Frustrating spins 1/2 on a 10-site fragment of the face-centred cubic lattice

All 10 sites have spin s = 1/2. H = Σ J Sᵢ·Sⱼ over 13 bonds:
J = 1 on 1–3, 2–4, 3–4, 4–5, 4–6, 5–7, 6–7, 7–8, 7–9, 8–10
J = x on 2–3, 5–6, 8–9
As x rises from 0, bound the first point x* at which the ground state's total spin changes.

Bounds are rounded outwards (lower ones down, upper ones up), and the intercepts and slopes of the states' lines are rounded up. Percentages come from the printed bounds.

Write H = A + xB. For x ≤ 0, Lieb–Mattis applies to the sublattices {1,4,7,10} and {2,3,5,6,8,9}, of spins 4×1/2 = 2 and 6×1/2 = 3, so S = 1. Let E be the lowest energy with S = 1, and F that of the other 5 sectors. Certified diagonalization (<0.1 s) gives, at x = 0:
S | multiplets | energy ≥ | slope ⟨B⟩ ≤
0 | 42 | −3.824 | 0.359
1 | 90 | −4.146 | 0.519
2 | 75 | −3.394 | 0.620
3 | 35 | −2.558 | 0.739
4 | 9 | −0.309 | 0.748
The one sector left out has energy ≥ 2.499.

Split B into solvable pieces:
  S₂·S₃ ≥ −(1/2)×(1/2 + 1) = −0.75; likewise S₈·S₉
  S₅·S₆ ≥ −(1/2)×(1/2 + 1) = −0.75
So B ≥ −2×0.75 − 0.75 = −2.25. By Weyl, F ≥ −3.824 − 2.25x while E's state at x = 0 gives E ≤ −4.145 + 0.519x, so x* ≥ 0.321/2.769 ≥ 0.115.

E and F are concave, so they lie above their chords and below their states' lines ⟨A⟩ + x⟨B⟩. The spin holds while one of E's lines is under F's chords, and has changed once one of F's lines is under E's chords. A coarse scan first finds the spin changed at x = 2, so start there.
x = 2: E ≥ −4.855 with line −0.974 − 1.939x, and F ≥ −5.001 (S = 0) with line −1.499 − 1.749x.
  −4.145 + 0.519x minus F's chord is −0.321 at 0 and 1.894 at 2, so x* ≥ 2×0.321/2.215 ≥ 0.28.
  −1.499 − 1.749x minus E's chord is 2.647 at 0 and −0.142 at 2, so x* ≤ 2×2.647/2.789 ≤ 1.90.
x = 1: E ≥ −3.959 with line −3.615 − 0.343x, and F ≥ −3.886 (S = 0) with line −3.339 − 0.546x.
  −4.145 + 0.519x minus F's chord is −0.321 at 0 and 0.26 at 1, so x* ≥ 1×0.321/0.581 ≥ 0.55.
  −1.499 − 1.749x minus E's chord is 0.711 at 1 and −0.142 at 2, so x* ≤ 1 + 1×0.711/0.853 ≤ 1.84.
x = 0.8: E ≥ −3.917 with line −3.853 − 0.078x, and F ≥ −3.796 (S = 0) with line −3.515 − 0.35x.
  [0, 0.8] is safe: at worst, where two of E's lines meet at 0.292/0.597, −3.891 < −3.807.
  [0.8, 1] is safe: at worst, at 1, −3.958 < −3.886.
  −3.615 − 0.343x minus F's chord is −0.072 at 1 and 0.7 at 2, so x* ≥ 1 + 1×0.072/0.772 ≥ 1.09.
x = 1.5: E ≥ −4.274 with line −2.987 − 0.857x, and F ≥ −4.258 (S = 0) with line −2.897 − 0.906x.
  −3.615 − 0.343x minus F's chord is −0.072 at 1 and 0.1285 at 1.5, so x* ≥ 1 + 0.5×0.072/0.2005 ≥ 1.17.
  −1.499 − 1.749x minus E's chord is 0.1515 at 1.5 and −0.142 at 2, so x* ≤ 1.5 + 0.5×0.1515/0.2935 ≤ 1.76.
x = 1.3: E ≥ −4.1176 with line −3.2128 − 0.6959x, and F ≥ −4.0876 (S = 0) with line −3.0617 − 0.789x.
  [1, 1.3] is safe: at worst, where two of E's lines meet at 0.4022/0.3529, −4.005 < −3.980.
  [1.3, 1.5] is safe: at worst, where two of E's lines meet at 0.2258/0.1611, −4.188 < −4.175.
  −2.987 − 0.857x minus F's chord is −0.0145 at 1.5 and 0.3 at 2, so x* ≥ 1.5 + 0.5×0.0145/0.3145 ≥ 1.52.
x = 1.6: E ≥ −4.3628 with line −2.8947 − 0.9175x, and F ≥ −4.3718 (S = 0) with line −2.1882 − 1.3647x.
  −2.8947 − 0.9175x minus F's chord is −0.01295 at 1.5 and 0.0091 at 1.6, so x* ≥ 1.5 + 0.1×0.01295/0.02205 ≥ 1.558.
  −2.1882 − 1.3647x minus E's chord is 0.03875 at 1.5 and −0.00892 at 1.6, so x* ≤ 1.5 + 0.1×0.03875/0.04767 ≤ 1.582.
x = 1.57: E ≥ −4.3355 with line −2.9212 − 0.9007x, and F ≥ −4.3314 (S = 0) with line −2.2423 − 1.3305x.
  [1.5, 1.57] is safe: at worst, at 1.57, −4.335 < −4.332.
  −2.8947 − 0.9175x minus F's chord is −0.003775 at 1.57 and 0.0091 at 1.6, so x* ≥ 1.57 + 0.03×0.003775/0.012875 ≥ 1.5787.
  −2.2423 − 1.3305x minus E's chord is 0.004315 at 1.57 and −0.0083 at 1.6, so x* ≤ 1.57 + 0.03×0.004315/0.012615 ≤ 1.5803.

So 1.5787 ≤ x* ≤ 1.5803. The width is 0.10% of the lower end, and Weyl's bound reached 7.3% of that end. To first order in x, S = 0 would cross at (−3.824 + 4.146)/(0.519 − 0.359) ≈ 2.01. Classical spins start to cant near 0.500. Further diagonalization finds a ground state with S = 0 at x = 1.59, 2, 3, 5 and 10.